Covering a molecule with small reduced density matrices: one C=O bond and three lone pairs of formaldehyde beside hydrogen cyanide, 2.90 Å apart

Formaldehyde beside hydrogen cyanide, stacked in parallel 2.90 Å apart (atoms 1 to 4 are the first one's). Its heavy atoms lie in the xy plane. Bond lengths in Å: C1–O 1.19. We keep 10 electrons in 7 localized RHF/6-31G orbitals, and freeze the other 20. Filled in the mean field: 1 = σ(C1–O), 2 = sp(O), 3 = sp(N), 4 = π(C1–O), 5 = pz(O). Empty: 6 = π*(C1–O), 7 = σ*(C1–O).

H = Σ h_pq E_pq + ½ Σ (pq|rs)(E_pq E_rs − δ_qr E_ps), where E_pq = a_p†a_q + b_p†b_q, and a and b annihilate up and down electrons. Our bounds are for this finite model, defined by these rounded integrals, with h_pq = h_qp, (pq|rs) = (qp|rs) = (rs|pq) and all others zero. Repulsion integrals under 3 were replaced by their mean field. All energies are in millihartree.
h11 = −6123, h22 = −5579, h33 = −2688, h44 = −4863, h55 = −5313, h66 = −4113, h77 = −4182, h12 = −327, h13 = 1, h14 = −26, h16 = −5, h17 = 823, h23 = 1, h24 = −15, h26 = 16, h27 = 56, h34 = 42, h36 = −37, h46 = 892, h47 = −13, h67 = −17
(11|11) = 910, (11|22) = 574, (11|33) = 170, (11|44) = 630, (11|55) = 670, (11|66) = 585, (11|77) = 760, (22|22) = 882, (22|33) = 151, (22|44) = 582, (22|55) = 718, (22|66) = 493, (22|77) = 542, (33|33) = 766, (33|44) = 170, (33|55) = 157, (33|66) = 179, (33|77) = 170, (44|44) = 574, (44|55) = 577, (44|66) = 530, (44|77) = 570, (55|55) = 756, (55|66) = 496, (55|77) = 593, (66|66) = 561, (66|77) = 566, (77|77) = 694
(12|12) = 16, (14|14) = 74, (15|15) = 72, (16|16) = 28, (17|17) = 173, (24|24) = 67, (25|25) = 106, (26|26) = 52, (27|27) = 37, (45|45) = 26, (46|46) = 166, (47|47) = 32, (56|56) = 15, (57|57) = 31, (67|67) = 43
(11|17) = −103, (11|27) = −61, (11|34) = −6, (11|36) = 8, (11|46) = −75, (22|12) = 17, (22|17) = −150, (22|27) = 61, (22|34) = −8, (22|36) = 8, (22|46) = −211, (33|14) = 13, (33|16) = 3, (33|17) = 7, (33|24) = 7, (33|26) = −8, (33|27) = −5, (33|36) = −20, (33|46) = 14, (33|47) = 6, (33|67) = 9, (44|12) = 17, (44|17) = −78, (44|27) = −23, (44|34) = −6, (44|36) = 7, (44|46) = −95, (55|12) = 36, (55|17) = −161, (55|27) = −4, (55|34) = −7, (55|36) = 8, (55|46) = −168, (66|17) = −9, (66|27) = −36, (66|34) = −4, (66|36) = 7, (77|12) = −7, (77|17) = −61, (77|27) = −47, (77|34) = −5, (77|36) = 7, (77|46) = −40
(12|17) = −31, (12|27) = −4, (12|46) = −31, (14|16) = −10, (14|24) = 36, (14|26) = −39, (14|47) = −7, (14|67) = 49, (15|25) = 54, (15|57) = −35, (16|24) = −22, (16|26) = 12, (16|47) = 28, (17|27) = −21, (17|34) = 3, (17|46) = 129, (24|26) = −57, (24|47) = −15, (24|67) = 14, (25|57) = −24, (26|47) = 6, (26|67) = −22, (27|46) = −27, (34|46) = 4, (45|56) = −18

We want to raise a lower bound on the energy E of the lowest singlet by treating small clusters of orbitals exactly. Which clusters should they be, and how much does it matter that they agree where they overlap? The variational 2-RDM (two-electron reduced density matrix) lower bound, or bootstrap, is a semidefinite program. Its unknowns are the one- and two-body moments (expectation values), and it minimizes ⟨H⟩ under conditions that the true state meets. The moments that it finds, the minimizer, need not be those of any state. They can be taken real, and averaged over spin rotations and the changes of orbitals' signs that leave H unchanged. We start with the sum rules ⟨N⟩ = 10, ⟨E_pq N⟩ = 10⟨E_pq⟩ and ⟨S²⟩ = 0, and with ⟨O†O⟩ ≥ 0 for every O that removes two electrons (the P condition), adds two (Q) or moves one (G). At each step we try several further conditions, and keep the cheapest that gains at least two thirds as much as the best.

For orbital 1, say, n1 = E11, m1 = 2 − n1, S1 is its spin, and z1, s1 and d1 project on zero, single and double occupation. A configuration lists the number of electrons in each orbital. The upper bound comes from a truncated configuration-interaction (CI) trial state, here multireference CISD (up to two electrons moved from 2222200 or 2220220), at −28436.781. Its main configurations, with their weights rounded down, are 2222200 95.1%, 2220220 3.1%, 1221211 0.86%, 0222202 0.25%, 2221210 0.25%, 2121211 0.14%. We build several such states with the help of full CI, which is affordable here, and pick one with a small error. Full CI also guides the search, by showing how much is left to gain. Numbers are computed in floating point unless they are called proved. Proved bounds are rounded outwards. Unproved energies and gains can be off by 1 in their last digit, as we round them so that they add up. Working uses the printed numbers, an expectation value given without working uses the unrounded moments, and a 0 may be a small number rounded.

Step 1. P, Q and G give −28438.978, which leaves a gap of 2.197. We show a few of the moments, rounded, in units of 10⁻⁵. We mostly pick ones that differ a lot from the trial state's, or that a test below depends on.
moment | meaning | trial state | minimizer
n6 | electrons in π*(C1–O) | 7743 | 8215
z5 | pz(O) empty | 28 | 56
m4n6 | holes in π(C1–O) times electrons in π*(C1–O) | 13901 | 14939
S1·S5 | spin correlation of σ(C1–O) and pz(O) | 0 | 17
S5·S6 | spin correlation of pz(O) and π*(C1–O) | 0 | −20
E71² | a pair from σ(C1–O) to σ*(C1–O) | −10376 | −11340
E61E74 | electrons from σ(C1–O) to π*(C1–O) and from π(C1–O) to σ*(C1–O) | 2226 | 1479
Against the trial state, the minimizer changes the terms of H that move no electrons by +4.00. Among the others, it saves most on moving two electrons from σ(C1–O) and π(C1–O) to π*(C1–O) and σ*(C1–O) (−1.67), then a pair from σ(C1–O) to σ*(C1–O) (−1.67), then a pair from π(C1–O) to π*(C1–O) (−1.60).

Erdahl's T1 condition is ⟨O†O + OO†⟩ ≥ 0 for any sum O of products of three annihilators. The three-body terms cancel. T2 is like T1, but for products of a creator followed by two annihilators. The negative eigenvalues of the whole T1 matrix, over spin orbitals, add up to −1275 in those units, with most weight on products of the orbitals 467 (16%), 146 (15%), 167 (12%) and 177 (9%). Those of T2 add up to −10638, led by 6†46 (6%), 4†46 (5%), 4†17 (4%) and 4†16 (4%).

To find the numbered tests, we scan thousands of simple inequalities at the minimizer, and pick a few that it breaks, favouring short ones with a large estimated gain.

(1) The spin of σ(C1–O) can couple to pz(O) only while that holds one electron, and S1·S5 is −¾ in a singlet and ¼ in a triplet. So S1·S5 ≤ ¼ s5.
⟨¼ s5 − S1·S5⟩ = ¼(7) − 17 = −15.25, which is impossible. The trial state gives 0.

(2) An odd number of electrons in π*(C1–O) leaves a net spin. With Y = n6 − 1 and T = 2 S5 + S6, Y + 2Tz is odd, so its square is at least 1, and averaging over rotations gives 3Y² + 4T² ≥ 3.
⟨Y²⟩ = ⟨1 − n6 + 2 d6⟩ = 100000 − 8215 + 2(3537) = 98859
⟨T²⟩ = ⟨3 s5 + ¾ s6 + 4 S5·S6⟩ = 3(7) + ¾(1142) + 4(−20) = 797.5
⟨3Y² + 4T² − 3⟩ = 3(98859) + 4(797.5) − 300000 = −233, which is impossible. The trial state gives 0.

We can ask that a few orbitals have a positive reduced density matrix, with only the electron numbers and spins that the other orbitals can complete. Its higher moments are new unknowns, shared with any other condition on those orbitals.
A condition's cost is its number of Lagrange multipliers: one for an equation or inequality, and r(r + 1)/2 for each spin block with r rows, which makes 3724 for P, Q and G. Its least eigenvalue is that of its matrix at the current minimizer, in the moments' units, with a row for each distinct product of operators. Its gain is the rise in the bound when we add it and solve again. A density matrix has a row for each allowed state. Higher moments are chosen to make the least eigenvalue as large as possible, even where kept conditions share them.
We rank the small sets of orbitals by an estimate of their gain, and try the leading ones and a few others. Once we have kept two sets of four orbitals, we rank only sets of three, and try a set of four only if a test points to it or it was a runner-up in the last step.
condition | cost | least eigenvalue | gain
density matrix of {1,5} | 15 | −7.4 | 0.040
density matrix of {5,6} | 15 | −2.4 | 0.018
density matrix of {1,2,4} | 91 | −2.9 | 0.135
density matrix of {1,2,6} | 91 | −3.2 | 0.122
density matrix of {1,2,7} | 91 | −4.5 | 0.225
density matrix of {4,5,6} | 91 | −1.6 | 0.029
density matrix of {1,2,5,7} | 507 | −3.3 | 0.421
density matrix of {1,4,6,7} | 507 | −12 | 1.148
We keep the density matrix of {1,4,6,7}, and the gap falls to 1.049.

T2′ extends T2 by letting each of its two squares add its own single annihilators, on any of the same orbitals, to O. Braces limit O to some orbitals. Doublet or quartet limits O to that spin. An independent density matrix keeps its higher moments to itself, which matters only if it has two or more orbitals in common with another.
How much of that density matrix was needed? Each of these follows from it, and is tried in its place.
condition | cost | least eigenvalue | gain | part of its gain
T1 on {1,4,6,7} | 220 | −104 | 0.102 | 9%
quartet T2 on {1,4,6,7} | 300 | −124 | 0.464 | 40%
density matrices of {1,4,6}, {1,4,7}, {1,6,7} and {4,6,7} | 364 | −7.2 | 0.315 | 27%
independent density matrices of {1,4,6}, {1,4,7}, {1,6,7} and {4,6,7} | 364 | – | 0.244 | 21%
T2′ on {1,4,6,7} | 2928 | −241 | 0.692 | 60%
T1 on {1,4,6,7} plus T2′ on {1,4,6,7} | 3148 | – | 0.692 | 60%

Step 2.
moment | meaning | trial state | minimizer
n6 | electrons in π*(C1–O) | 7743 | 7926
n7 | electrons in σ*(C1–O) | 1777 | 1879
z5 | pz(O) empty | 28 | 35
S2·S5 | spin correlation of sp(O) and pz(O) | 0 | 8
E71E64 | electrons from σ(C1–O) to σ*(C1–O) and from π(C1–O) to π*(C1–O) | −16849 | −17384

(3) W = S5·S6 − 3 S2·S5 vanishes unless pz(O) has an unpaired electron. If only orbital 6 has one too, W ≥ −¾, and if only 2 has, W ≥ −¾. If both have, W is −½ in the quartet and ½ ± ½√13 in the doublets. So, rounding down, W ≥ −(11/8) s5.
⟨(11/8) s5 + S5·S6 − 3 S2·S5⟩ = (11/8)(15) + (−16) − 3(8) ≈ −19.4, which is impossible. The trial state gives 0.

condition | cost | least eigenvalue | gain if independent | gain
density matrix of {1,2,5} | 91 | −1.0 | – | 0.060
density matrix of {1,2,6} | 91 | −1.5 | 0.118 | 0.176
density matrix of {1,2,7} | 91 | −1.8 | 0.077 | 0.131
density matrix of {2,5,6} | 91 | −0.71 | – | 0.021
density matrix of {2,5,7} | 91 | −1.9 | – | 0.068
density matrix of {1,2,4,6} | 507 | −1.6 | 0.253 | 0.581
density matrix of {1,2,5,7} | 507 | −1.3 | 0.169 | 0.186
density matrix of {1,2,6,7} | 507 | −2.0 | 0.269 | 0.600
We keep the density matrix of {1,2,6,7}, and the gap falls to 0.449.

Step 3.
moment | meaning | trial state | minimizer
m2 | holes in sp(O) | 347 | 384
z5 | pz(O) empty | 28 | 35
m5n6 | holes in pz(O) times electrons in π*(C1–O) | 35 | 78
S2·S5 | spin correlation of sp(O) and pz(O) | 0 | 3
E71E64 | electrons from σ(C1–O) to σ*(C1–O) and from π(C1–O) to π*(C1–O) | −16849 | −17072

The negative eigenvalues of T1 add up to −34, led by 267 (21%), 177 (20%), 467 (19%) and 446 (15%). Those of T2 add up to −751, led by 2†24 (5%), 4†27 (5%), 4†17 (5%) and 4†46 (5%).

(4) The spin of sp(O) can couple to pz(O) only while that holds one electron. So S2·S5 ≤ ¼ s5.
⟨¼ s5 − S2·S5⟩ = ¼(3.3) − 3.5 = −2.675, which is impossible. The trial state gives 0.

condition | cost | least eigenvalue | gain if independent | gain
density matrix of {2,5} | 15 | −1.3 | – | 0.005
density matrix of {1,5,7} | 91 | −0.39 | 0.011 | 0.011
density matrix of {2,5,6} | 91 | −0.57 | 0.018 | 0.018
density matrix of {3,5,6} | 91 | −0.52 | – | 0.018
density matrix of {5,6,7} | 91 | −0.88 | 0.028 | 0.028
density matrix of {1,2,4,6} | 507 | −0.23 | 0.014 | 0.042
The last addition has cut the gain of the density matrix of {1,2,4,6} from 0.581 to 0.042. We keep the density matrix of {5,6,7}, and the gap falls to 0.421.

Step 4. The unit is now 10⁻⁴.
moment | meaning | trial state | minimizer
m2 | holes in sp(O) | 35 | 38
n7 | electrons in σ*(C1–O) | 178 | 183
S1·S7 | spin correlation of σ(C1–O) and σ*(C1–O) | −53 | −55
E71² | a pair from σ(C1–O) to σ*(C1–O) | −1038 | −1047
E71E64 | electrons from σ(C1–O) to σ*(C1–O) and from π(C1–O) to π*(C1–O) | −1685 | −1707
Against the trial state, the minimizer changes the terms of H that move no electrons by +1.13. Among the others, it saves most on moving two electrons from σ(C1–O) and π(C1–O) to π*(C1–O) and σ*(C1–O) (−0.48), then a pair from σ(C1–O) to σ*(C1–O) (−0.16), then two electrons from sp(O) and π(C1–O) to π*(C1–O) and σ*(C1–O) (−0.16).

condition | cost | least eigenvalue | gain if independent | gain
density matrix of {2,5,6} | 91 | 0 | 0.001 | 0.001
density matrix of {3,4,5} | 91 | 0 | – | 0.000
density matrix of {3,5,6} | 91 | 0 | 0.000 | 0.000
density matrix of {4,5,6} | 91 | 0 | 0.001 | 0.006
density matrix of {1,2,4,6} | 507 | −0.01 | 0.006 | 0.023
We keep the density matrix of {1,2,4,6}, and the gap falls to 0.398.

In one more step we solve with 5 conditions, but the one that we would keep narrows the gap by only 2%. We stop without it.

These four additions cost 1612. Leaving out each addition in turn would lose 0.788, 0.054, 0.009 and 0.023. For comparison, P, Q and G would leave 1.307 with the density matrices of all triples at a cost of 3185, or 1.167 with all of T1 at a cost of 6958, or 0.151 with all of T2′ at a cost of 74781.

For the conditions that we kept, the Lagrange multipliers write H as a constant plus terms with nonnegative expectation values (a sum-of-squares certificate, too long to print). Rounding them and the trial state, checking in exact arithmetic and rounding the result outwards proves −28437.179 ≤ E ≤ −28436.780.
Evaluating the certificate in the trial state shows where the remaining gap is, rounded so as to add up: 0.012 in P, 0.085 in Q, 0.204 in G, 0.036 in the density matrix of {1,4,6,7}, 0.031 in the density matrix of {1,2,6,7}, 0.004 in the density matrix of {5,6,7} and 0.026 in the density matrix of {1,2,4,6}. Full CI gives −28436.908, so 0.127 of the gap is the trial state's own error.